Classical Heisenberg spins on the checkerboard lattice, with J₁, J₂, J₃, J₄ and J₅′

The infinite checkerboard lattice consists of the integer points (x, y) with x + y odd, with metric R² = x² + y². Only symmetries that also keep the grid of points with x and y both even count. Each site has a classical unit vector S in three dimensions, and H = Σ J Sᵢ·Sⱼ, counting each pair once, with couplings labelled by symmetry class.

class | R² | example | pairs per site
1 | 2 | (1,0) to (0,1) | 2
2 | 4 | (−1,0) to (1,0) | 1
3 | 8 | (−1,0) to (1,2) | 2
4 | 10 | (3,0) to (0,1) | 4
5′ | 16 | (0,1) to (4,1) | 1

Bound the ground-state energy per site, E₀, for (J₁, J₂, J₃, J₄, J₅′) = (−4, 1, 1, 1, 1), (12, 6, 5, −3, 4), (−5, 1, −2, 2, 4) and (5, 5, −3, −1, 2).

Decimal bounds are rounded outwards (lower ones down, upper ones up). The field that saturates the spins is rounded up, and gaps come from the printed bounds.

The Luttinger–Tisza method relaxes |S| = 1 on every site to ⟨|S|²⟩ = 1 on average. The energy is then a quadratic form in Fourier modes, so E₀ ≥ min λ(k), where λ is the lowest eigenvalue of Λ = ½ Σ J e^(ik·r), summed over the separations r from one sublattice to another. Here k·r = ux + vy, and the sublattices are those of (0,1) and (1,0). The nonzero upper entries are
Λ₁₁ = J₂ cos 2v + 2J₃ cos 2u cos 2v + J₅′ cos 4u
Λ₁₂ = 2J₁ cos u cos v + 2J₄(cos 3u cos v + cos u cos 3v)
Λ₂₂ = J₂ cos 2u + 2J₃ cos 2u cos 2v + J₅′ cos 4v

Symmetric points of the zone, with some exact eigenvalues, are:
k₁ = (0°, 0°): J₂ + 2J₃ + J₅′ − 2J₁ − 4J₄, 2J₁ + J₂ + 2J₃ + 4J₄ + J₅′
k₂ = (90°, 0°): J₅′ − J₂ − 2J₃, J₂ − 2J₃ + J₅′
k₃ = (90°, 90°): 2J₃ + J₅′ − J₂ (×2)

For (−4, 1, 1, 1, 1), in terms of each class's mean C = ⟨Sᵢ·Sⱼ⟩, the energy per site is E = −8C₁ + C₂ + 2C₃ + 4C₄ + C₅′ ≥ −16. A squared sum of the spins a, b, c, … of a cluster is never negative, and averaging it over the cluster's symmetry images constrains these means. Brackets give the classes of its pairs. Elaborate squares can do better than simple ones, but are listed only where they match the best bound from λ.
On the 4-site cluster a (0,−1), b (1,0), c (3,0), d (0,1) [ab, bd in class 1; ad, bc in 2; ac, cd in 4], ⟨|a − b + c + d|²⟩ = 4 − 4C₁ + 4C₄, so L₁ = 1 − C₁ + C₄ ≥ 0.
On the square a (0,−1), b (−1,0), c (1,0), d (0,1) [ab, ac, bd, cd in 1; ad, bc in 2], ⟨|b + c − a − d|²⟩ = 4 − 8C₁ + 4C₂, so L₂ = 1 − 2C₁ + C₂ ≥ 0.
On (0,−1), (1,0), (2,1) [ab, bc in 1; ac in 3], L₃ = ⟨|a − b + c|²⟩ = 3 − 4C₁ + 2C₃ ≥ 0.
On (0,−1), (−2,1), (2,1) [ab, ac in 3; bc in 5′], L₄ = ⟨|a + b + c|²⟩ = 3 + 4C₃ + 2C₅′ ≥ 0.
On a (0,−1), b (1,0), c (−2,1), d (2,1) [ab, bd in 1; ac, ad in 3; bc in 4; cd in 5′], L₅ = ⟨|a − b + c + 2d|²⟩ = 7 − 6C₁ + 6C₃ − 2C₄ + 4C₅′ ≥ 0. So E + 15/2 = (13/3)L₁ + L₂ + (1/6)L₃ + (1/6)L₄ + (1/6)L₅ ≥ 0.
In floating point, λ = 0, −2, 2 at the symmetric points. The least found is −7.0313, at k = (43.2°, 43.2°). A grid of N steps along each reciprocal period misses at most B(2π/N)²/8, where B sums bounds on Λ's second derivatives in those phases. With B = 26, the grids N = 8, 64, 8192 (refined only where needed, in interval arithmetic) have the least λ = −7, −7.0233, −7.0312, and so prove E₀ ≥ −9.1, −7.055, −7.0313.
Coplanar spins at azimuth k·r + φ on the site at r (one φ for each sublattice), with k = (43.2°, 43.2°), φ = (0°, 0°), all at polar angle 90° (as whenever none is given), have C = (0.53140, 0.06279, 0.00394, −0.46466, −0.99211) and E ≤ −7.0312. So −7.0313 ≤ E₀ ≤ −7.0312. Relative to the size of the upper bound, the gaps were 128% (bonds), 6.7% (squares) and 0.0014% (Luttinger–Tisza, all from the grid and rounding). The lower bound used only ⟨|S|²⟩ = 1, so it holds for every mode. The uniform mode has eigenvalue 0, so at magnetization M, E ≥ −7.0313 + 7.0313M², and a field h ≥ 14.07, which adds −hM, saturates the spins.

For (12, 6, 5, −3, 4), E = 24C₁ + 6C₂ + 10C₃ − 12C₄ + 4C₅′ ≥ −56.
On the sites of L₃, L₆ = ⟨|a + b + c|²⟩ = 3 + 4C₁ + 2C₃ ≥ 0.
On the sites of L₂, ⟨|a + b + c + d|²⟩ = 4 + 8C₁ + 4C₂, so L₇ = 1 + 2C₁ + C₂ ≥ 0.
On (0,−1), (3,0), (1,2) [bc in 3; ab, ac in 4], L₈ = ⟨|b + c − a|²⟩ = 3 + 2C₃ − 4C₄ ≥ 0.
On the sites of L₁, ⟨|a + b − c + d|²⟩ = 4 + 4C₁ − 4C₄, so L₉ = 1 + C₁ − C₄ ≥ 0. So E + 25 = 2L₄ + (1/2)L₆ + 6L₇ + (1/2)L₈ + 10L₉ ≥ 0.
Here λ = 8, −12, 8 at the symmetric points. The least found is −22, at k = (45°, 45°). With B = 94, the grids N = 8, 64, 8192 each have the least λ = −22, and so prove E₀ ≥ −29.3, −22.12, −22.0001.
Coplanar spins with k = (45°, 45°), φ = (0°, 180°) have C = (−1/2, 0, 0, 1/2, −1) and E = −22. So −22.0001 ≤ E₀ ≤ −22. The gaps were 155% (bonds), 14% (squares) and 0.00045% (Luttinger–Tisza, all from the grid and rounding).

For (−5, 1, −2, 2, 4), E = −10C₁ + C₂ − 4C₃ + 8C₄ + 4C₅′ ≥ −27.
On the rectangle a (0,−1), b (−1,0), c (2,1), d (1,2) [ab, cd in 1; ac, bd in 3; ad, bc in 4], ⟨|b + c − a − d|²⟩ = 4 − 4C₁ − 4C₃ + 4C₄, so L₁₀ = 1 − C₁ − C₃ + C₄ ≥ 0. So E + 13 = 4L₁ + L₂ + 4L₁₀ + 4(1 + C₅′) ≥ 0.
Here λ = −1, 7, −1 at the symmetric points. The least found is −13, at k = (45°, 45°).
Coplanar spins with k = (45°, 45°), φ = (0°, 0°) have C = (1/2, 0, 0, −1/2, −1) and E = −13. So E₀ = −13. The gaps were 108% (bonds) and 0 (squares).

For (5, 5, −3, −1, 2), E = 10C₁ + 5C₂ − 6C₃ − 4C₄ + 2C₅′ ≥ −27.
On (0,−1), (3,0), (0,1) [ac in 2; ab, bc in 4], L₁₁ = ⟨|a − b + c|²⟩ = 3 + 2C₂ − 4C₄ ≥ 0.
On a (0,−1), b (−1,0), c (1,0), d (−2,1), e (2,1) [ab, ac, bd, ce in 1; bc in 2; ad, ae in 3; be, cd in 4; de in 5′], L₁₂ = ⟨|a + b + c − d − e|²⟩ = 5 + 2C₂ − 4C₃ − 4C₄ + 2C₅′ ≥ 0.
On the centred square a (1,−2), b (−1,0), c (1,0), d (3,0), e (1,2) [bc, cd in 2; ac, ce in a further class 2′, with R² = 4; ab, ad, be, de in 3; bd in a further class 5, with R² = 16; ae in 5′], ⟨|2a − b + c − d + 2e|²⟩ = 11 − 4C₂ − 16C₃ + 8C₅′ + 8C₂′ + 2C₅ ≥ 0. On a (0,−1), b (2,−1), c (−1,0), d (3,0), e (0,1), f (2,1) [ac, bd, ce, df in 1; ae, bf in 2; ab, ef in 2′; af, be in 3; ad, bc, cf, de in 4; cd in 5], ⟨|b + d + f − a − c − e|²⟩ = 6 + 8C₁ + 4C₂ − 4C₃ − 8C₄ − 4C₂′ − 2C₅, so 3 + 4C₁ + 2C₂ − 2C₃ − 4C₄ − 2C₂′ − C₅ ≥ 0. On a (0,−1), b (−1,0), c (1,0), d (−2,1), e (2,1), f (−1,2), g (1,2) [ab, ac, bd, ce, df, eg in 1; bc, fg in 2; bf, cg in 2′; ad, ae, bg, cf in 3; af, ag, be, cd, dg, ef in 4; de in 5′], ⟨|2a + b + c − d − e − f − g|²⟩ = 10 + 8C₁ + 4C₂ − 12C₃ − 8C₄ + 2C₅′ − 4C₂′, so 5 + 4C₁ + 2C₂ − 6C₃ − 4C₄ + C₅′ − 2C₂′ ≥ 0. Adding these three with weights 1, 2 and 2 cancels C₂′ and C₅ and leaves L₁₃ = 27 + 16C₁ + 4C₂ − 32C₃ − 16C₄ + 10C₅′ ≥ 0. So E + 19/2 = (11/3)L₇ + (1/6)L₁₁ + (1/6)L₁₂ + (1/6)L₁₃ ≥ 0.
Here λ = −5, 3, −9 at the symmetric points. The least found is −19/2, at k = (60°, 60°).
Coplanar spins with k = (60°, 60°), φ = (0°, 180°) have C = (−1/4, −1/2, 1/4, 1/2, −1/2) and E = −19/2. So E₀ = −19/2. The gaps were 184% (bonds) and 0 (squares).